Band minimum with Raman-type spin–orbit coupling, in a centred rectangular lattice with plane group c2mm

A spin-½ particle in the infinite plane has H = p² + 0.5 p₁σy + 0.1 σz + V, where p₁ and p₂ are the components of −i∇ along ∇x and across it (on the side of ∇y), and

V = −C₁
C₁ = cos x cos y

The coordinates are the phases bᵢ·r of the conventional cell's reciprocal basis, so ∇² = ∂x² + 0.5∂y², with energies in units of ħ²b₁²/2m. Reciprocal vectors G = (h, j) have integer entries with h + j even, and |G|² = h² + 0.5j². Bound its least energy E₁ over all Bloch vectors.

Bounds are rounded outwards (lower ones down, upper ones up), and squared distances are rounded up. Percentages come from the printed numbers.

Term by term, V ≥ v = −(1×1) = −1. First bound E₀, the least energy of p² + V, whose eigenfunction is positive and so fully symmetric.

function | t = p² | mean square
f₁ = 1 | 0 | 1
f₂ = cos x cos y | 1.5 | 1/4
f₃ = cos 2y | 2 | 1/2
f₄ = cos 2x | 4 | 1/2
f₅ = cos 2x cos 2y | 6 | 1/4

C₁f₁ = f₂
Vf₁ = −f₂
C₁f₂ = (1/4) f₁ + (1/4) f₃ + (1/4) f₄ + (1/4) f₅
Vf₂ = −0.25 f₁ − 0.25 f₃ − 0.25 f₄ − 0.25 f₅

Orthogonal to f₁ and f₂, p² + V ≥ t + v ≥ 2 − 1 = 1. So E = −0.166 is a lower bound if the Schur complement of p² + V − E on f₁ and f₂ is nonnegative. Each other function lowers that by at most the product of its couplings over t + v − E, which leaves [[a, b], [b, c]], with
a = 0.166
c = 0.4165 − 0.03125/1.166 − 0.03125/3.166 − 0.015625/5.166 ≥ 0.3768
b = −0.25
As a > 0 and ac ≥ b², E₀ ≥ −0.166. From above, f₁ + u f₂ has energy (−0.5 u + 0.375 u²)/(1 + 0.25 u²), and u = 0.61 gives E₀ ≤ −0.151. More functions give −0.1602 ≤ E₀ ≤ −0.1601.

Without V the least energy is min [p² − √(0.25 p² + 0.01)] = −0.1025, so E₁ ≥ −1.103. Multiplying the minimizing spinor plane wave by that eigenfunction gives E₁ ≤ E₀ − 0.1025 ≤ −0.262. Completing squares, H = (p₁ + 0.25σy)² + p₂² − 0.0625 + 0.1σz + V. A gauge field, even a matrix one, can't bring the kinetic energy below that of the spinor's modulus, so this diamagnetic inequality gives E₁ ≥ E₀ − 0.0625 − 0.1 ≥ −0.323. Or give a share s of p² to the spin terms and the rest to V, and add the two parts' least energies. These rows include the best of s = 0.1, 0.2, …, 0.9:

s | spin part ≥ | lattice part ≥ | E₁ ≥
0.2 | −0.321 | −0.197 | −0.518
0.4 | −0.173 | −0.251 | −0.424
0.6 | −0.129 | −0.341 | −0.470

V's symmetries, with the spin turned to match and time reversed for each reflection, leave 1/4 of the zone, a quadrilateral with corners Γ = (0, 0), (0, 1), (3/4, 0) and (1/4, 1). Keep 86 spinor waves, and use H ≥ p² − 0.5 |p| − 1.1 on the rest, with |p| ≥ |G| − max |k|, in a Schur complement at energy 0.6, to get a lower matrix. Cut the domain into cells, and let μ be the lower matrix's least eigenvalue at k, which is at most the lowest band there. For any point c, μ − |k − c|² is concave in k, so its least value at the corners bounds the whole cell. With rounded entries, eight triangles give E₁ ≥ −0.309:

corners | μ there | c | squared distance to c | least difference
Γ, (0, 1), (1/8, 1/2) | −0.275, −0.027, −0.181 | (0, 0.25) | 0.032, 0.282, 0.047 | −0.309
Γ, (1/4, 1/4), (1/8, 1/2) | −0.275, −0.243, −0.181 | (0.08, 0.08) | 0.010, 0.044, 0.091 | −0.287
Γ, (3/8, 0), (1/4, 1/4) | −0.275, −0.246, −0.243 | (0.15, 0) | 0.023, 0.051, 0.042 | −0.298
(1/8, 1/2), (0, 1), (1/4, 1) | −0.181, −0.027, −0.094 | (0.15, 0.6) | 0.006, 0.103, 0.090 | −0.187
(1/8, 1/2), (1/2, 1/2), (1/4, 1) | −0.181, −0.163, −0.094 | (0.29, 0.53) | 0.028, 0.045, 0.113 | −0.209
(1/4, 1/4), (3/8, 0), (1/2, 1/2) | −0.243, −0.246, −0.163 | (0.33, 0.14) | 0.013, 0.012, 0.094 | −0.258
(1/4, 1/4), (1/2, 1/2), (1/8, 1/2) | −0.243, −0.163, −0.181 | (0.27, 0.27) | 0.001, 0.080, 0.048 | −0.244
(3/8, 0), (3/4, 0), (1/2, 1/2) | −0.246, −0.094, −0.163 | (0.4, 0.1) | 0.006, 0.128, 0.090 | −0.253

Ritz's value at about (0.035, 0), found by the bisection below, gives E₁ ≤ −0.274509. The slack is the distance to the best upper bound, as a share of E₀ − E₁ ≈ 0.114. Now bisect the worst cell repeatedly, each half keeping its parent's bound if that is better. Here the corner values and distances aren't rounded.

method | E₁ ≥ | slack | time
diamagnetic | −0.323 | 43% | –
sharing, s = 0.4 | −0.424 | 131% | –
two triangles | −0.372 | 86% | 14 ms
eight triangles | −0.307 | 29% | 81 ms
30 triangles | −0.27479 | 0.25% | 0.3 s
120 triangles | −0.274512 | 0.0026% | 1.3 s

So −0.274512 ≤ E₁ ≤ −0.274509. At Γ the band is at least −0.274505, so the minimum isn't there. The spin terms gain between 1.11 and 1.12 times what they do without V. At other couplings:

spin–orbit terms times | E₀ − E₁ | without V | a near-best k
0.5 | [0.103, 0.104] | 0.100 | (0, 0)
1 | [0.114, 0.115] | 0.103 | (0.04, 0)
1.5 | [0.165, 0.166] | 0.158 | (0.34, 0)